The magnetization curve of the spin-½ Heisenberg ladder with second-neighbour leg bonds

Each cell n ∈ ℤ has spins aₙ and bₙ of length ½ (ħ = 1), and

H = H₀ − h Sᶻ_total, with H₀ = Σₙ [aₙ·aₙ₊₁ + bₙ·bₙ₊₁ + 2 (aₙ·bₙ + aₙ·aₙ₊₂ + bₙ·bₙ₊₂)].

Bound M, the ground state's Sᶻ per cell, for h ≥ 0.

Bounds on energies, M and h are rounded outwards (lower ones down, upper ones up). Widths come from the printed bounds.

Let e(h) be the ground-state energy per cell. At h = 2.4, the translates of

K = 0.6 a₂·a₃ + 0.4 a₃·a₄ + 0.4 b₁·b₂ + 0.6 b₂·b₃ + a₂·b₂ + a₃·b₃ + 2 a₂·a₄ + 2 b₁·b₃ − 1.4 aᶻ₂ − 0.1 aᶻ₃ − 0.9 aᶻ₄ − 0.9 bᶻ₁ − 0.1 bᶻ₂ − 1.4 bᶻ₃

add up to H. The lowest sectors of K begin at −3.311 for total Sᶻ = −1 (15 states), −3.392 for 0 (20), −3.399 for 1 (15) and −2.088 for 2 (6). So e(2.4) ≥ −3.399.

Below, L ≤ e comes in the same way from clusters of up to eleven spins, with optimized weights. These are separate certificates, which are not printed, and L(2.4) = −2.725 improves on the bound from K. A matrix-product state with ⟨H₀⟩ ≤ ε and magnetization m (both rounded safely) gives e ≤ U = ε − hm, rounded up. Reversing all spins shows that M ≥ 0 for h > 0. A ground state at h is a trial state at h′, so (h′ − h)M ≤ U(h) − L(h′), and the best h′ on each side gives the last column. A cluster certificate proves M = 1 for h > 7.063.

h | ε | m | U | L | proved M
0 | −2.3307 | 0 | −2.3307 | −2.529 | within ±0.17
0.6 | −2.3307 | 0 | −2.3307 | −2.534 | 0 to 0.22
1.2 | −2.2784 | 0.0489 | −2.337 | −2.562 | 0 to 0.31
1.8 | −2.1364 | 0.1442 | −2.3959 | −2.621 | 0 to 0.38
2.4 | −1.966 | 0.2256 | −2.5074 | −2.725 | 0 to 0.44
3 | −1.7578 | 0.3027 | −2.6659 | −2.89 | 0.05 to 0.50
3.6 | −1.5017 | 0.3803 | −2.8707 | −3.09 | 0.13 to 0.57
4.2 | −1.1894 | 0.4604 | −3.123 | −3.293 | 0.22 to 0.65
4.8 | −0.8183 | 0.5428 | −3.4237 | −3.55 | 0.29 to 0.71
5.4 | −0.3821 | 0.6283 | −3.7749 | −3.899 | 0.40 to 0.77
6 | 0.1441 | 0.7205 | −4.1789 | −4.294 | 0.52 to 0.86
6.6 | 0.8751 | 0.8362 | −4.6438 | −4.694 | 0.62 to 0.93
7.2 | 2 | 1 | −5.2 | −5.2 | 1

The trial states stay at m ≈ 0 from h = 0 to 0.6, but with U − L up to 0.2033 there, M is held only loosely. The trial state at h = 0 has, averaged over n, ⟨aₙ·aₙ₊₁⟩ = −0.038, ⟨bₙ·bₙ₊₁⟩ = −0.038, ⟨aₙ·bₙ⟩ = −0.479, ⟨aₙ·aₙ₊₂⟩ = −0.324 and ⟨bₙ·bₙ₊₂⟩ = −0.324.

At h = 0.6, the rows 0 and 2.4 give (−2.529 + 2.3307)/0.6 ≤ M ≤ (−2.3307 + 2.725)/1.8. That interval depends on the cluster (a run of sites in the order a₁, b₁, a₂, …) as follows.

best of up to three clusters of each length, by the sum of both L | L(0) | L(2.4) | M(0.6) | width, as a part of saturation | time
a₁…b₃ | −3.24 | −3.24 | 0 to 0.51 | 51% | 0.06 s
a₁…a₄ | −3.238 | −3.239 | 0 to 0.51 | 51% | 0.1 s
b₁…a₅ | −3.235 | −3.235 | 0 to 0.51 | 51% | 0.4 s
a₁…a₅ | −2.788 | −2.995 | 0 to 0.37 | 37% | 1 s
a₁…b₅ | −2.535 | −2.732 | 0 to 0.23 | 23% | 2 s
first table (up to 11 spins) | −2.529 | −2.725 | 0 to 0.22 | 22% | 4 s

The rounded table can't prove an exactly flat plateau, but it limits how wide one can be. A state of magnetization M has ⟨H₀⟩ ≥ L + hM for every row of the first table. To be a ground state it must lie at or below every trial energy, which is possible only between the fields listed here for chosen values of M.

M | ⟨H₀⟩ ≥ | lowest h | highest h
0 | −2.529 | 0 | (−1.966 + 2.529)/0.2256 ≤ 2.50
1/2 | −1.15 | (−1.15 + 1.7578)/(0.5 − 0.3027) ≥ 3.08 | (0.1441 + 1.15)/(0.7205 − 0.5) ≤ 5.87